Testing a trial state with one node for a Coulomb-plus-linear potential in two dimensions

(a) A particle in two dimensions has H = −∇² + V with V = r/2 − 10/r (ħ²/2m = 1). E₀ < E₁ < … are its levels with angular momentum ℓ = 1. Writing ψ = re^(iθ)f(r) makes f a radial function in 4 dimensions, with ∇²f = f″ + 3f′/r and weight r³. The state f = (r − 7/12)φ with φ = e^(−3r) has as many nodes as the eigenfunction of E₁, and mean energy C. Prove or refute the claim E₁ ≤ C.
(b) E₀ < E₁ < … are its levels with angular momentum ℓ = 2. Writing ψ = r²e^(2iθ)f(r) makes f a radial function in 6 dimensions, with ∇²f = f″ + 5f′/r and weight r⁵. The state f = (r − 4/3)φ with φ = e^(−2r) has as many nodes as the eigenfunction of E₁, and mean energy C. The rest is as in (a).

Bounds are rounded outwards (lower ones down, upper ones up), and C is rounded towards E₁. Gaps and percentages come from the rounded numbers as printed.

(a) The variational principle covers the trial state only if it is orthogonal to the exact lowest state. Here f′/φ = 11/4 − 3r. Averaging over the normalized φ², ⟨rⁿ⁺¹⟩/⟨rⁿ⟩ = (n + 4)/6, so ⟨1/r⟩ = 2, ⟨r⟩ = 2/3, ⟨r²⟩ = 5/9 and ⟨r³⟩ = 5/9. Then
  norm = ⟨r² − 7r/6 + 49/144⟩ = 5/9 − 7/9 + 49/144 = 17/144
  kinetic = ⟨9r² − 33r/2 + 121/16⟩ = 5 − 11 + 121/16 = 25/16
  potential = ⟨r³/2 − 7r²/12 − 2831r/288 + 35/3 − 245/(72r)⟩ = 5/18 − 35/108 − 2831/432 + 35/3 − 245/36 = −751/432
so C = (25/16 − 751/432)/(17/144) = −76/51 > −1.491.

Let ξ = P exp(−∫W dr) have one node. States that vanish at ξ's node form a subspace of codimension one, on which Barta's argument works on each side, so E₁ ≥ inf U with U = Hξ/ξ = V + div W − W² + (2WP′ − ∇²P)/P and div W = W′ + 3W/r. W is chosen to cancel the pole, and primes mean d/dr. Take P = r − 7/10 and W = 15/7. Then
  2WP′ − ∇²P = 30/7 − 3/r = (30/(7r))(r − 7/10)
  V + div W − W² = r/2 − 225/49 − 25/(7r)
  U = r/2 − 225/49 + 5/(7r)
  r(U + 17/5) = r²/2 − 292r/245 + 5/7 = (1/2)(r − 292/245)² + 243/60025 ≥ 0
so E₁ ≥ −17/5 = −3.4.

A second Ritz value is always an upper bound. Take φ = e^(−13r/6) and the orthogonal χ = (r − 12/13)φ. Matrix elements are taken as (g, Hh) = ∫(g′h′ + Vgh). Averaging over the normalized φ², ⟨rⁿ⁺¹⟩/⟨rⁿ⟩ = 3(n + 4)/13, so ⟨1/r⟩ = 13/9, ⟨r⟩ = 12/13, ⟨r²⟩ = 180/169 and ⟨r³⟩ = 3240/2197. Then
  (φ, Hφ) = ⟨r/2 + 169/36 − 10/r⟩ = 6/13 + 169/36 − 130/9 = −483/52
  (φ, Hχ) = ⟨r²/2 + 1981r/468 − 33/2 + 120/(13r)⟩ = 90/169 + 1981/507 − 33/2 + 40/3 = 1291/1014
  (χ, Hχ) = ⟨r³/2 + 1765r²/468 − 3815r/169 + 357/13 − 1440/(169r)⟩ = 1620/2197 + 8825/2197 − 45780/2197 + 357/13 − 160/13 = −2042/2197
  ‖χ‖² = ⟨r² − 24r/13 + 144/169⟩ = 180/169 − 288/169 + 144/169 = 36/169
The Ritz values solve (E + 483/52)(E + 1021/234) = 1666681/219024, so E₀ ≤ −6389/936 − √((2305/936)² + 1666681/219024) < −10.523 and E₁ ≤ −6389/936 + √((2305/936)² + 1666681/219024) < −3.128. That is less than C, so the claim is true here.

So −3.400 ≤ E₁ ≤ −3.128, a gap of 3.5% of the spacing E₁ − E₀ (7.67). Numerically (uncertified) E₁ ≈ −3.1393. On the same scale the lower bound misses it by 3.4%, and the upper by 0.15%.

(b) Here f′/φ = 11/3 − 2r. Averaging over the normalized φ², ⟨rⁿ⁺¹⟩/⟨rⁿ⟩ = (n + 6)/4, so ⟨1/r⟩ = 4/5, ⟨r⟩ = 3/2, ⟨r²⟩ = 21/8 and ⟨r³⟩ = 21/4. Then
  norm = ⟨r² − 8r/3 + 16/9⟩ = 21/8 − 4 + 16/9 = 29/72
  kinetic = ⟨4r² − 44r/3 + 121/9⟩ = 21/2 − 22 + 121/9 = 35/18
  potential = ⟨r³/2 − 4r²/3 − 82r/9 + 80/3 − 160/(9r)⟩ = 21/8 − 7/2 − 41/3 + 80/3 − 128/9 = −151/72
so C = (35/18 − 151/72)/(29/72) = −11/29 > −0.380.

States that vanish at ξ's node form a subspace of codimension one, on which Barta's argument works on each side, so E₁ ≥ inf U with U = Hξ/ξ = V + div W − W² + (2WP′ − ∇²P)/P and div W = W′ + 5W/r. Take P = r − 3/2 and W = 5/3. Then
  2WP′ − ∇²P = 10/3 − 5/r = (10/(3r))(r − 3/2)
  V + div W − W² = r/2 − 25/9 − 5/(3r)
  U = r/2 − 25/9 + 5/(3r)
  r(U + 95/99) = r²/2 − 20r/11 + 5/3 = (1/2)(r − 20/11)² + 5/363 ≥ 0
so E₁ ≥ −95/99 > −0.960.

Take φ = √r·e^(−2r) and the orthogonal χ = (r − 7/4)φ. Averaging over the normalized φ², ⟨rⁿ⁺¹⟩/⟨rⁿ⟩ = (n + 7)/4, so ⟨1/r²⟩ = 8/15, ⟨1/r⟩ = 2/3, ⟨r⟩ = 7/4, ⟨r²⟩ = 7/2 and ⟨r³⟩ = 63/8. Then
  (φ, Hφ) = ⟨r/2 + 4 − 12/r + 1/(4r²)⟩ = 7/8 + 4 − 8 + 2/15 = −359/120
  (φ, Hχ) = ⟨r²/2 + 25r/8 − 21 + 87/(4r) − 7/(16r²)⟩ = 7/4 + 175/32 − 21 + 29/2 − 7/30 = 233/480
  (χ, Hχ) = ⟨r³/2 + 9r²/4 − 911r/32 + 127/2 − 315/(8r) + 49/(64r²)⟩ = 63/16 + 63/8 − 6377/128 + 127/2 − 105/4 + 49/120 = −671/1920
  ‖χ‖² = ⟨r² − 7r/2 + 49/16⟩ = 7/2 − 49/8 + 49/16 = 7/16
The Ritz values solve (E + 359/120)(E + 671/840) = 54289/100800, so E₀ ≤ −199/105 − √((307/280)² + 54289/100800) < −3.214 and E₁ ≤ −199/105 + √((307/280)² + 54289/100800) < −0.575. That is less than C, so the claim is true here.

So −0.960 ≤ E₁ ≤ −0.575, a gap of 14% of the spacing E₁ − E₀ (2.69). Numerically (uncertified) E₁ ≈ −0.5913. On the same scale the lower bound misses it by 14%, and the upper by 0.61%.